The order of the low levels of Li₂He₂⁸⁺ (line with spacings R, 3R/2 and R, R = 1 bohr)

Two electrons move in the continuum around fixed nuclei: Li(1), He(1), Li(2) and He(2) lie on a line in that order, with spacings R, 3R/2 and R, where R = 1. In atomic units Ĥ = h₁ + h₂ + 1/r₁₂, with h = −∇²/2 − 3/r_Li(1) − 2/r_He(1) − 3/r_Li(2) − 2/r_He(2). Energies omit the nuclear repulsion, 2·6/1 + 6/1.5 + 4/2.5 + 9/2.5 + 6/3.5 ≈ 22.914. The point group is C∞v, of whose rotations about the z axis only multiples of 45° are used to sort the states. Levels are numbered 1¹Σ⁺, 2¹Σ⁺, … in each sector. How much of their order can be proved?

Bounds are rounded outwards (lower ones down, upper ones up). Gaps come from the printed numbers.

The states of h below −3.17 are counted by the eigenvalues above 1 of its Birman–Schwinger kernel. Expanding that in 1540 Sturmians, with a bound on the rest, shows that eigenvalue number 16 is at most 0.983, so there are only 15: 7×σ + 3×π + δ. Gaussian orbitals |i⟩ approximate those, and 4×σ + 3×π more allow for correlation. Bounds on their residuals prove h ≥ Σ eᵢ|i⟩⟨i| − 3.17(1 − P), where P projects on all 25. These are the main ones used below, with their radius about the centre of charge, their mean inverse distance from each kind of centre (which shows where they sit) and their e:

orbital | √⟨r²⟩ | ⟨1/r_Li(1)⟩ | ⟨1/r_He(1)⟩ | ⟨1/r_Li(2)⟩ | ⟨1/r_He(2)⟩ | e
1σ | 1.07 | 0.44 | 0.71 | 2.87 | 1.06 | −9.105
2σ | 1.50 | 2.50 | 1.40 | 0.55 | 0.35 | −8.603
3σ | 1.26 | 1.39 | 1.75 | 0.74 | 0.59 | −6.760
4σ | 1.78 | 0.47 | 0.68 | 1.21 | 1.98 | −5.871

Without repulsion a configuration has its bare energy, the sum of its e. A state with an electron outside P is only known to lie above −9.105 − 3.17 = −12.275, a ceiling on every bound from these orbitals. Bazley's projection restores part of the repulsion: by Cauchy–Schwarz, 1/r₁₂ is at least the operator that is (Q r₁₂ Q)⁻¹ on a set Q of configurations and 0 elsewhere, so that replacement lowers every level. Here Q holds all 625 products, and the true Ĥ in the same space gives upper bounds (12 s). Each gap is relative to the level's distance below the one-electron ion at −9.096.

level | leading configuration (uncertified) | its bare energy | lower | upper | gap
1¹Σ⁺ | 1σ 2σ 83% | −9.105 − 8.603 = −17.708 | −17.286 | −17.258 | 0.34%
1³Σ⁺ | 1σ 2σ over 99% | −9.105 − 8.603 = −17.708 | −17.257 | −17.234 | 0.28%
2¹Σ⁺ | (1σ)² 82% | −9.105 − 9.105 = −18.210 | −16.631 | −16.454 | 2.4%
3¹Σ⁺ | (2σ)² 92% | −8.603 − 8.603 = −17.206 | −15.864 | −15.725 | 2.1%
2³Σ⁺ | 1σ 3σ 98% | −9.105 − 6.760 = −15.865 | −15.240 | −15.204 | 0.59%
4¹Σ⁺ | 1σ 3σ 94% | −9.105 − 6.760 = −15.865 | −15.150 | −15.084 | 1.1%
3³Σ⁺ | 2σ 3σ 90% | −8.603 − 6.760 = −15.363 | −14.635 | −14.594 | 0.75%
5¹Σ⁺ | 2σ 4σ 47% | −8.603 − 5.871 = −14.474 | −14.403 | −14.324 | 1.5%
4³Σ⁺ | 1σ 4σ 82% | −9.105 − 5.871 = −14.976 | −14.185 | −14.122 | 1.3%
5³Σ⁺ | 2σ 4σ 79% | −8.603 − 5.871 = −14.474 | −13.997 | −13.948 | 1.0%

The same calculation puts every other level at −13.942 or above, so exactly 5·1 + 5·3 = 20 states lie lower, counting each level's spin and spatial degeneracy. The proved order is 1¹Σ⁺ < 1³Σ⁺ < 2¹Σ⁺ < 3¹Σ⁺ < 2³Σ⁺ < 4¹Σ⁺ < 3³Σ⁺ < 5¹Σ⁺ < 4³Σ⁺ < 5³Σ⁺. Repulsion puts 1³Σ⁺ below 2¹Σ⁺, although 1σ 2σ starts 0.502 above (1σ)².

Separate Temple–Lehmann bounds with correlated Gaussians narrow 1¹Σ⁺ to [−17.26132, −17.25977] and 1³Σ⁺ to [−17.235059, −17.234839].

Where one configuration makes up at least half of both a triplet and a singlet of the same symmetry, the best of these enclosures test Hund's rule. The means are those of the pure configuration in each spin:

configuration | levels | ⟨r₁₂⟩ | ⟨1/r₁₂⟩ | singlet − triplet | lower level
1σ 2σ | 1³Σ⁺, 1¹Σ⁺ | 2.34, 2.17 | 0.461, 0.610 | [−0.026481, −0.024711] | singlet
1σ 3σ | 2³Σ⁺, 4¹Σ⁺ | 1.80, 1.70 | 0.657, 0.801 | [0.054, 0.156] | triplet